Spectral gap of a quantum graph with 14 vertices and 22 wires

The wires are AB, AK, AL, AM, BC, BD, CF, CM, DE, DG, EH, EN, FI, FM, GJ, GL, HI, HM, IJ, JK, KL, KM of length 1. The Hamiltonian is −d²/dx², with ψ continuous and outgoing slopes that add up to zero at each vertex, so λ₁ = 0. Bound the gap λ₂. Does deleting a wire raise it or lower it?

Bounds are rounded outwards (lower ones down, upper ones up). Percentages and ratios come from the printed bounds.

Cutting EN disconnects the graph, so rearrangement compares it only with an interval of the same length 22 (Nicaise): λ₂ ≥ π²/484 ≥ 0.0203.

From above, take ψ linear on each wire, with A = −2, B = 0, C = −1, D = 3, E = 7, F = −1, G = 0, H = 2, I = 0, J = −1, K = −2, L = −2, M = −1, N = 9.

wire | ℓ | ∫ψ′² | ∫ψ | ∫ψ²
AB | 1 | 4 | −1 | 4/3
AK | 1 | 0 | −2 | 4
AL | 1 | 0 | −2 | 4
AM | 1 | 1 | −3/2 | 7/3
BC | 1 | 1 | −1/2 | 1/3
BD | 1 | 9 | 3/2 | 3
CF | 1 | 0 | −1 | 1
CM | 1 | 0 | −1 | 1
DE | 1 | 16 | 5 | 79/3
DG | 1 | 9 | 3/2 | 3
EH | 1 | 25 | 9/2 | 67/3
EN | 1 | 4 | 8 | 193/3
FI | 1 | 1 | −1/2 | 1/3
FM | 1 | 0 | −1 | 1
GJ | 1 | 1 | −1/2 | 1/3
GL | 1 | 4 | −1 | 4/3
HI | 1 | 4 | 1 | 4/3
HM | 1 | 9 | 1/2 | 1
IJ | 1 | 1 | −1/2 | 1/3
JK | 1 | 1 | −3/2 | 7/3
KL | 1 | 0 | −2 | 4
KM | 1 | 1 | −3/2 | 7/3
all | 22 | 91 | 9/2 | 442/3

With its mean removed, λ₂ ≤ 91/(442/3 − (9/2)²/22) = 24024/38653 ≤ 0.6216.

On all such functions, ∫ψ′² − 0.6∫ψ² has the diagonal (3.2, 2.4, 2.4, 2.4, 2.4, 2.4, 2.4, 2.4, 2.4, 2.4, 3.2, 2.4, 4, 0.8) and the off-diagonals −1.1 for ℓ = 1. Of its pivots 3.20, 2.02, 1.80, 1.60, 1.65, 1.61, 1.22, 1.40, 0.342, −8.15, 3.81, 3.02, 3.75, 0.018, one is negative, so these functions' gap exceeds 0.6. The rest of a general ψ vanishes at the vertices, adds its energy without a cross term, and costs at least π². By Cauchy–Schwarz, 1/λ₂ ≤ 1/0.6 + 1/π², so λ₂ ≥ 0.5656. Dividing the wires into equal elements, the same two arguments give:

length | nodes | lower | upper | width/upper | time
1 | 14 | 0.574 | 0.610 | 5.9% | 2 ms
1/2 | 36 | 0.5796 | 0.5884 | 1.5% | 3 ms
1/4 | 80 | 0.5808 | 0.5831 | 0.39% | 7 ms
1/8 | 168 | 0.58114 | 0.58169 | 0.095% | 20 ms

On a wire of length ℓ, a solution of energy k² is fixed by its end values, which allows an exact count. The number of levels below k² is Σ⌊kℓ/π⌋ plus the number of negative Gaussian pivots of the vertex matrix with diagonal Σ cot kℓ and off-diagonals −1/sin kℓ.

Here every kℓ is below π, so only the pivots count.

k | pivots, A to N | count
0.76239 | 4.19, 2.64, 2.35, 2.08, 2.13, 2.08, 1.53, 1.78, 0.272, −21.0, 4.82, 3.76, 4.75, 5.1×10⁻⁶ | 1
0.7624 | 4.19, 2.64, 2.35, 2.08, 2.13, 2.08, 1.53, 1.78, 0.272, −21.1, 4.82, 3.76, 4.75, −3.5×10⁻⁵ | 2

The count alone gives 0.581238 ≤ λ₂ ≤ 0.581254, and its lower bound is 29 times the first one.

Deleting a wire removes both a connection and some length. The same count is repeated for each wire that lies on a loop.

deleted | trial ψ at its vertices | new λ₂ ≥ | new λ₂ ≤ | change of midpoint
EH | 7, 2 | 0.33244 | 0.33245 | −43%
DE | 3, 7 | 0.34606 | 0.34607 | −40%
BD | 0, 3 | 0.42823 | 0.42824 | −26%
DG | 3, 0 | 0.41954 | 0.41955 | −28%
HM | 2, −1 | 0.42647 | 0.42648 | −27%
AB | −2, 0 | 0.51826 | 0.51827 | −11%
GL | 0, −2 | 0.51830 | 0.51831 | −11%
HI | 2, 0 | 0.48652 | 0.48653 | −16%
AM | −2, −1 | 0.56799 | 0.56801 | −2.3%
BC | 0, −1 | 0.53662 | 0.53663 | −7.7%
FI | −1, 0 | 0.54238 | 0.54239 | −6.7%
GJ | 0, −1 | 0.55431 | 0.55432 | −4.6%
IJ | 0, −1 | 0.48339 | 0.48340 | −17%
JK | −1, −2 | 0.55857 | 0.55858 | −3.9%
KM | −2, −1 | 0.54983 | 0.54984 | −5.4%
AK | −2, −2 | 0.59869 | 0.59870 | +3.0%
AL | −2, −2 | 0.59685 | 0.59686 | +2.7%
CF | −1, −1 | 0.58446 | 0.58448 | +0.55%
CM | −1, −1 | 0.58554 | 0.58555 | +0.74%
FM | −1, −1 | 0.58400 | 0.58401 | +0.47%
KL | −2, −2 | 0.59643 | 0.59644 | +2.6%

Among these, the largest rise is 3.0%, for AK, and the largest fall is 43%, for EH.